An SU(N) antiferromagnet on a graph of five sites and seven bonds

Each site has one of N colours A, B, …, and Pᵢⱼ swaps two sites. Enclose the lowest eigenvalue E₀ of
  (a) H = 3P₁₂ + 3P₁₃ + P₂₃ + 3P₂₄ + 3P₂₅ + 3P₃₄ + 3P₃₅, with N = 4
  (b) H = P₁₂ + P₁₃ + 4P₂₃ + P₂₄ + P₂₅ + P₃₄ + P₃₅, with N = 3
  (c) H = P₁₂ + P₁₃ + 2P₂₃ + P₂₄ + P₂₅ + P₃₄ + P₃₅, with N = 3
  (d) H = P₁₂ + P₁₃ + P₂₃ + P₂₄ + P₂₅ + P₃₄ + P₃₅, with N = 4

Bounds are rounded outwards (lower ones down, upper ones up). Percentages come from the rounded numbers as printed.

(a) Each swap is ±1, so E₀ ≥ −19. A group of sites is classified by Young diagrams of at most N rows, written by their row lengths. The sum of the swaps of a new site with the group equals the content of the new box, its column minus its row (Jucys and Murphy). Too few colours forbid the lowest contents. The swaps of two new sites with a group add up to their two contents minus their own swap, which must be 1 if their boxes share a row and −1 if they share a column. Split H into the left sides of
  (5/2)(P₁₂ + P₂₄ + P₂₅ + P₁₃ + P₃₄ + P₃₅) ≥ −10: adding 2 and 3 to {1, 4, 5} gives at least 1 − 3 − 1 from (1, 1, 1), −2 − 3 + 1 from (2, 1), −1 + 0 − 1 from (3)
  (1/2)(P₁₂ + P₂₃ + P₂₄ + P₂₅) ≥ −3/2: site 2's box has content at least 1 − N = −3
  (1/2)(P₁₃ + P₂₃ + P₃₄ + P₃₅) ≥ −3/2: site 3's box has content at least −3
The shared terms add up: 5/2 + 1/2 = 3 for P₁₂, P₂₄, P₂₅, P₁₃, P₃₄, P₃₅; 1/2 + 1/2 = 1 for P₂₃. So E₀ ≥ −13.

For an upper bound, take the antisymmetric states of colours ABCD on sites 1, 2, 3 and 4; A on site 5. A swap is −1 within a group, and between groups its mean is the chance that the two colours agree. So ⟨H⟩ = 3·(−1) + 3·(−1) − 1 + 3·(−1) + 3·(1/4) + 3·(−1) + 3·(1/4) = −23/2 = −11.5.

Hence −13 ≤ E₀ ≤ −11.5, a gap of 9.2% of the trial energy's depth below the spectrum's mean (at 19/4). Numerically (uncertified) E₀ ≈ −13.0000, so the upper bound has all of the slack.

(b) Each swap is ±1, so E₀ ≥ −10. Split H into the left sides of
  P₁₂ + P₂₃ + P₂₄ + P₂₅ ≥ −2: site 2's box has content at least −2
  P₁₃ + P₂₃ + P₃₄ + P₃₅ ≥ −2: site 3's box has content at least −2
  2P₂₃ ≥ −2
Here 2 + 1 + 1 = 4 for P₂₃. So E₀ ≥ −6.

For an upper bound, take the antisymmetric states of colours ABC on sites 1, 2 and 3; AB on sites 4 and 5. So ⟨H⟩ = −1 − 1 + 4·(−1) + 1/3 + 1/3 + 1/3 + 1/3 = −14/3 ≤ −4.6666.

Hence −6 ≤ E₀ ≤ −4.6666, a gap of 17% of the trial energy's depth below the spectrum's mean (at 10/3). Numerically E₀ ≈ −6.0000, so the upper bound has all of the slack.

(c) Each swap is ±1, so E₀ ≥ −8. Split H into the left sides of
  P₁₂ + P₂₃ + P₂₄ + P₂₅ ≥ −2: site 2's box has content at least −2
  P₁₃ + P₂₃ + P₃₄ + P₃₅ ≥ −2: site 3's box has content at least −2
Here 1 + 1 = 2 for P₂₃. So E₀ ≥ −4.

For an upper bound, take the antisymmetric states of colours ABC on sites 1, 2 and 3; C on site 4; A on site 5. So ⟨H⟩ = −1 − 1 + 2·(−1) + 1/3 + 1/3 + 1/3 + 1/3 = −8/3 ≤ −2.6666.

Hence −4 ≤ E₀ ≤ −2.6666, a gap of 25% of the trial energy's depth below the spectrum's mean (at 8/3). Numerically E₀ ≈ −4.0000, so the upper bound has all of the slack.

(d) Each swap is ±1, so E₀ ≥ −7. Split H into the left sides of
  (1/2)(P₁₂ + P₂₄ + P₂₅ + P₁₃ + P₃₄ + P₃₅) ≥ −2: adding 2 and 3 to {1, 4, 5} gives at least 1 − 3 − 1 from (1, 1, 1), −2 − 3 + 1 from (2, 1), −1 + 0 − 1 from (3)
  (1/2)(P₁₂ + P₂₃ + P₂₄ + P₂₅) ≥ −3/2: site 2's box has content at least −3
  (1/2)(P₁₃ + P₂₃ + P₃₄ + P₃₅) ≥ −3/2: site 3's box has content at least −3
Here 1/2 + 1/2 = 1 for P₁₂, P₂₄, P₂₅, P₁₃, P₃₄, P₃₅, P₂₃. So E₀ ≥ −5.

For an upper bound, take the antisymmetric states of colours ABCD on sites 1, 2, 3 and 4; A on site 5. So ⟨H⟩ = −1 − 1 − 1 − 1 + 1/4 − 1 + 1/4 = −9/2 = −4.5.

Hence −5 ≤ E₀ ≤ −4.5, a gap of 8.0% of the trial energy's depth below the spectrum's mean (at 7/4). Numerically E₀ ≈ −5.0000, so the upper bound has all of the slack.